Overlapping pair projectors on a graph of six sites and eight bonds

Each site has d states, and Pᵢⱼ projects two sites on the pair state (i,j) = Σₖ|kk⟩/√d. Enclose the lowest eigenvalue E₀ of
  (a) H = −3P₁₂ − 3P₁₃ − 4P₂₃ − 3P₂₄ − 3P₃₄ − 2P₃₅ − 4P₄₅ − 4P₄₆, with d = 4
  (b) H = −P₁₂ − 3P₁₃ − 3P₂₃ − P₂₄ − 2P₃₄ − 3P₃₅ − 3P₄₅ − 3P₄₆, with d = 3
  (c) H = −P₁₂ − 2P₁₃ − 2P₂₃ − 4P₂₄ − 4P₃₄ − 4P₃₅ − 2P₄₅ − P₄₆, with d = 3

Bounds, including intermediate ones, are rounded outwards (lower ones down, upper ones up). Percentages come from the rounded numbers as printed.

(a) Giving each term its own lowest eigenvalue, E₀ ≥ −26. Two projectors that share a site obey PP′P = P/d², so their ranges overlap by 1/d. Divide each bond's coupling into weights w for its two ends. Around one site, Σ wP is then at most the top eigenvalue of the Gram matrix with diagonal w and other entries √(ww′)/d. That matrix is diagonal plus rank one, so a number λ, no less than any w, is at least that eigenvalue if Σ w/(dλ − (d − 1)w) ≤ 1. Split −H into the left sides of
  P₁₂ + P₁₃ ≤ 1.25, as 1/2 + 1/2 = 1
  2P₁₂ + 2P₂₃ + P₂₄ ≤ 2.66, as 2/4.64 + 2/4.64 + 1/7.64 ≤ 0.9930
  2P₁₃ + 2P₂₃ + P₃₄ + 2P₃₅ ≤ 3.18, as 2/6.72 + 2/6.72 + 1/9.72 + 2/6.72 ≤ 0.9958
  2P₂₄ + 2P₃₄ + 4P₄₅ + 4P₄₆ ≤ 5.64, as 2/16.56 + 2/16.56 + 4/10.56 + 4/10.56 ≤ 0.9992
So E₀ ≥ −12.73.

For an upper bound, take 2a + b + c with a = (1,2)(3,5)(4,6), b = (1,5)(2,3)(4,6), c = (1,2)(3,6)(4,5). Two such products, drawn together, form loops, and overlap by d^(loops − pairs). Pᵢⱼ multiplies that by 1 if i and j are an odd number of steps apart on a loop, by 1/d if an even number, and by 1/d² if on different loops. So
  ⟨a|H|a⟩ = −(9 + 17/16) = −161/16
  ⟨a|b⟩ = 1/4, ⟨a|H|b⟩ = −(1/4)(13 + 3/4 + 10/16) = −115/32
  ⟨a|c⟩ = 1/4, ⟨a|H|c⟩ = −(1/4)(13 + 3/4 + 10/16) = −115/32
  ⟨b|H|b⟩ = −(8 + 18/16) = −73/8
  ⟨b|c⟩ = 1/16, ⟨b|H|c⟩ = −(1/16)(20 + 6/4) = −43/32
  ⟨c|H|c⟩ = −(7 + 19/16) = −131/16
and ⟨H⟩ = [4·(−161/16) + 4·(−115/32) + 4·(−115/32) − 73/8 + 2·(−43/32) − 131/16]/[4 + 4·(1/4) + 4·(1/4) + 1 + 2·(1/16) + 1] = −712/65 ≤ −10.9538.

Hence −12.73 ≤ E₀ ≤ −10.9538, a gap of 19% of the trial energy's depth below the spectrum's mean (at −13/8). Numerically (uncertified) E₀ ≈ −11.8603, so the upper bound has 51% of the slack.

(b) Term by term, E₀ ≥ −19. Split −H into the left sides of
  (1/2)P₁₂ + (1/2)P₁₃ ≤ 2/3, as 0.5/1 + 0.5/1 = 1
  (1/2)P₁₂ + (1/2)P₂₃ ≤ 2/3, as 0.5/1 + 0.5/1 = 1
  (5/2)P₁₃ + (5/2)P₂₃ + P₃₄ + 3P₃₅ ≤ 4.71, as 2.5/9.13 + 2.5/9.13 + 1/12.13 + 3/8.13 ≤ 0.9991
  P₂₄ + P₃₄ + 3P₄₅ + 3P₄₆ ≤ 4.44, as 1/11.32 + 1/11.32 + 3/7.32 + 3/7.32 ≤ 0.9964
So E₀ ≥ −629/60 ≥ −10.4834.

For an upper bound, take 2a + b + c with a = (1,2)(3,5)(4,6), b = (1,3)(2,5)(4,6), c = (1,5)(2,3)(4,6). So
  ⟨a|H|a⟩ = −(7 + 12/9) = −25/3
  ⟨a|b⟩ = 1/3, ⟨a|H|b⟩ = −(1/3)(10 + 3/3 + 6/9) = −35/9
  ⟨a|c⟩ = 1/3, ⟨a|H|c⟩ = −(1/3)(10 + 3/3 + 6/9) = −35/9
  ⟨b|H|b⟩ = −(6 + 13/9) = −67/9
  ⟨b|c⟩ = 1/3, ⟨b|H|c⟩ = −(1/3)(9 + 4/3 + 6/9) = −11/3
  ⟨c|H|c⟩ = −(6 + 13/9) = −67/9
and ⟨H⟩ = [4·(−25/3) + 4·(−35/9) + 4·(−35/9) − 67/9 + 2·(−11/3) − 67/9]/[4 + 4·(1/3) + 4·(1/3) + 1 + 2·(1/3) + 1] = −65/7 ≤ −9.2857.

Hence −10.4834 ≤ E₀ ≤ −9.2857, a gap of 17% of the trial energy's depth below the spectrum's mean (at −19/9). Numerically E₀ ≈ −9.9880, so the upper bound has 59% of the slack.

(c) Term by term, E₀ ≥ −20. Split −H into the left sides of
  P₁₂ + (1/2)P₂₃ + P₂₄ ≤ 1.46, as 1/2.38 + 0.5/3.38 + 1/2.38 ≤ 0.9883
  2P₁₃ + (3/2)P₂₃ + (5/2)P₃₄ + 4P₃₅ ≤ 5.37, as 2/12.11 + 1.5/13.11 + 2.5/11.11 + 4/8.11 ≤ 0.9979
  3P₂₄ + (3/2)P₃₄ + 2P₄₅ + P₄₆ ≤ 4.04, as 3/6.12 + 1.5/9.12 + 2/8.12 + 1/10.12 ≤ 0.9998
So E₀ ≥ −10.87.

For an upper bound, take 3a + b + c with a = (1,6)(2,4)(3,5), b = (1,6)(2,3)(4,5), c = (1,6)(2,5)(3,4). So
  ⟨a|H|a⟩ = −(8 + 12/9) = −28/3
  ⟨a|b⟩ = 1/3, ⟨a|H|b⟩ = −(1/3)(12 + 4/3 + 4/9) = −124/27
  ⟨a|c⟩ = 1/3, ⟨a|H|c⟩ = −(1/3)(12 + 4/3 + 4/9) = −124/27
  ⟨b|H|b⟩ = −(4 + 16/9) = −52/9
  ⟨b|c⟩ = 1/3, ⟨b|H|c⟩ = −(1/3)(8 + 8/3 + 4/9) = −100/27
  ⟨c|H|c⟩ = −(4 + 16/9) = −52/9
and ⟨H⟩ = [9·(−28/3) + 6·(−124/27) + 6·(−124/27) − 52/9 + 2·(−100/27) − 52/9]/[9 + 6·(1/3) + 6·(1/3) + 1 + 2·(1/3) + 1] = −4268/423 ≤ −10.0898.

Hence −10.87 ≤ E₀ ≤ −10.0898, a gap of 9.9% of the trial energy's depth below the spectrum's mean (at −20/9). Numerically E₀ ≈ −10.5095, so the upper bound has 54% of the slack.